Ising model on the fcc lattice: how to share the energy among clusters

The infinite fcc lattice consists of the integer points (x, y, z) with x + y + z even, with metric R² = x² + y² + z². Each site has a spin σ = ±1, and H = Σ J σᵢσⱼ − Σ h σᵢ, counting each pair once, with couplings labelled by symmetry class.

class | R² | example | pairs per site
1 | 2 | (0,0,0) to (1,1,0) | 6
2 | 4 | (0,0,0) to (2,0,0) | 3
4 | 8 | (0,0,0) to (2,2,0) | 6

Bound the ground-state energy per site, E₀, for (J₁, J₂, J₄, h) = (6, 5, −1, 62), (−3, 1, 3, 22) and (10, 5, 2, 38).

With spatial averages M = ⟨σ⟩ and C = ⟨σᵢσⱼ⟩, the energy per site is E = 6J₁C₁ + 3J₂C₂ + 6J₄C₄ − hM. If a cluster's energy ε averages to E over its symmetry images, then E₀ ≥ min ε. Equal shares divide each coefficient by the number of such terms in the cluster. Optimized shares, from a linear program, move weight between terms that are congruent under the lattice's symmetries. Consistent marginals also allow differences of congruent products that are not in H, which average to zero too. Every bound is checked exactly on all states. The clusters need not be nested, and a site's letter also stands for its value.

sites | cluster | terms in M, C₁, C₂, C₄ | states up to symmetry
5 | a (0,0,0), b (2,0,0), c (1,1,0), d (0,2,0), e (2,2,0) | 5, 4, 4, 2 | 12
8 | a (0,1,−1), b (2,1,−1), c (0,0,0), d (2,0,0), e (0,2,0), f (2,2,0), g (0,1,1), k (2,1,1) | 8, 8, 8, 4 | 34
10 | a (0,0,0), b (1,1,0), c (2,2,0), d (1,0,1), e (0,1,1), f (2,1,1), g (1,2,1), k (2,0,2), l (1,1,2), m (0,2,2) | 10, 24, 3, 6 | 90
13 | a (1,0,−1), b (0,1,−1), c (2,1,−1), d (1,2,−1), e (0,0,0), f (2,0,0), g (1,1,0), k (0,2,0), l (2,2,0), m (1,0,1), o (0,1,1), p (2,1,1), r (1,2,1) | 13, 36, 12, 6 | 288
14 | a (0,0,0), b (2,0,0), c (1,1,0), d (0,2,0), e (2,2,0), f (1,0,1), g (0,1,1), k (2,1,1), l (1,2,1), m (0,0,2), o (2,0,2), p (1,1,2), r (0,2,2), s (2,2,2) | 14, 36, 15, 12 | 554

The 5-site cluster can be checked by hand. The table below lists its states up to symmetry, with their sums of the terms in M, C₁, C₂, C₄, and their energies.
For (6, 5, −1, 62), equal shares for (M, C₁, C₂, C₄) are (−62/5, 9, 15/4, −3), which gives ε₁ ≥ −321/5. Adding (77/30)(a + b + d + e) − (154/15)c, which averages to 0, gives ε₁′ ≥ −131/3.
For (−3, 1, 3, 22), equal shares are (−22/5, −9/2, 3/4, 9), which gives ε₂ ≥ −112/5. Adding −(43/30)(a + b + d + e) + (86/15)c, which averages to 0, gives ε₂′ ≥ −58/3.
For (10, 5, 2, 38), equal shares are (−38/5, 15, 15/4, 6), which gives ε₃ ≥ −279/5. Adding (167/70)(a + b + d + e) − (334/35)c, which averages to 0, gives ε₃′ ≥ −257/7.

abcde | sums of its terms | 20ε₁ | 3ε₁′ | 20ε₂ | 3ε₂′ | 20ε₃ | 7ε₃′
+++++ | 5, 4, 4, 2 | −340 | −51 | −380 | −57 | 980 | 343
++++− | 3, 2, 0, 0 | −384 | −73 | −444 | −58 | 144 | 17
+++−− | 1, 0, 0, −2 | −128 | −50 | −448 | −50 | −392 | −204
++−++ | 3, −4, 4, 2 | −1284 | −131 | 516 | 43 | −1116 | −257
++−+− | 1, −2, 0, 0 | −608 | −45 | 92 | −12 | −752 | −163
++−−− | −1, 0, 0, −2 | 368 | 86 | −272 | −58 | −88 | 36
+−+−+ | 1, 0, −4, 2 | −668 | −131 | 212 | 49 | −212 | −141
+−+−− | −1, −2, 0, 0 | −112 | −63 | 268 | 66 | −448 | −257
+−−−+ | −1, 0, −4, 2 | −172 | 5 | 388 | 41 | 92 | 99
+−−−− | −3, 2, 0, 0 | 1104 | 181 | 84 | 4 | 1056 | 403
−−+−− | −3, −4, 4, 2 | 204 | −31 | 1044 | 191 | −204 | −205
−−−−− | −5, 4, 4, 2 | 2140 | 321 | 500 | 75 | 2500 | 875

For (6, 5, −1, 62), take σ = −1 only at (0,0,0), with periods (1,0,1), (1,2,−1), (−1,2,1) (4-site cell). Its moments (M, C₁, C₂, C₄) are (1/2, 1/6, 0, 1), so E₀ ≤ −31. The table gives a lowest state of each cluster under equal shares, and its lower bounds. Gaps, in brackets, are relative to the ordering energy (a uniformly random configuration’s energy minus this one’s), 31. An entry “same” repeats the bound to its left.

sites | lowest state | equal | optimized | marginals
5 | ++−++ | −321/5 (107%) | −131/3 (41%) | same
8 | +++−−+++ | −37 (19%) | same | same
10 | +++++−−+−+ | −229/5 (48%) | −157/5 (1.3%) | −31
13 | +++++−−−+++++ | −447/13 (11%) | −157/5 (1.3%) | −343/11 (0.59%)
14 | ++++−−−++++−++ | −228/7 (5.1%) | −31 | same

So E₀ = −31. On 5 sites equal shares pick ++−++, which, averaged over the cluster's symmetries, gives ⟨c⟩ = −1 but ⟨a⟩ = 1, although these are congruent. On 10 sites optimized shares still allow ++++++−+−+ (7/10), −+−++++−−− (1/5) and −+−+++−−−− (1/10), which give ⟨bdf⟩ = 0 but ⟨abd⟩ = −1/15.

For (−3, 1, 3, 22), take σ = +1 everywhere. Its moments are (1, 1, 1, 1), so E₀ ≤ −19. Gaps, in brackets, are relative to the ordering energy, 19.

sites | lowest state | equal | optimized | marginals
5 | +++−− | −112/5 (18%) | −58/3 (1.8%) | same
8 | +−+−+−+− | −36 (89%) | −27 (42%) | same
10 | +++++++++− | −281/10 (48%) | −20 (5.3%) | −19
13 | +++++++−−−−−− | −308/13 (25%) | −58/3 (1.8%) | −671/35 (0.90%)
14 | ++++−++++−++++ | −949/35 (43%) | −19 | same

So E₀ = −19.

For (10, 5, 2, 38), take σ = −1 only where x − z ≡ 0 mod 3 (3-site cell). Its moments are (1/3, −1/9, 1/9, −1/9), so E₀ ≤ −19. Gaps, in brackets, are relative to the ordering energy, 19.

sites | lowest state | equal | optimized | marginals
5 | ++−++ | −279/5 (194%) | −257/7 (93%) | same
8 | +−−+−++− | −72 (279%) | −42 (121%) | same
10 | ++−−−+++−+ | −188/5 (98%) | −19 | same
13 | +++−−−++++−−− | −1102/39 (49%) | −134/5 (41%) | −253/10 (33%)
14 | +++−−−+−+++−−+ | −527/21 (32%) | −19 | same

So E₀ = −19. On 13 sites optimized shares still allow +++−+−−+++−++ (2/5) and +++−−−++++−−− (3/5), which give ⟨abgm⟩ = 0 but ⟨abce⟩ = −1/5.

The linear programs for the two largest clusters took 0.1 s on 13 sites and 0.2 s on 14 sites.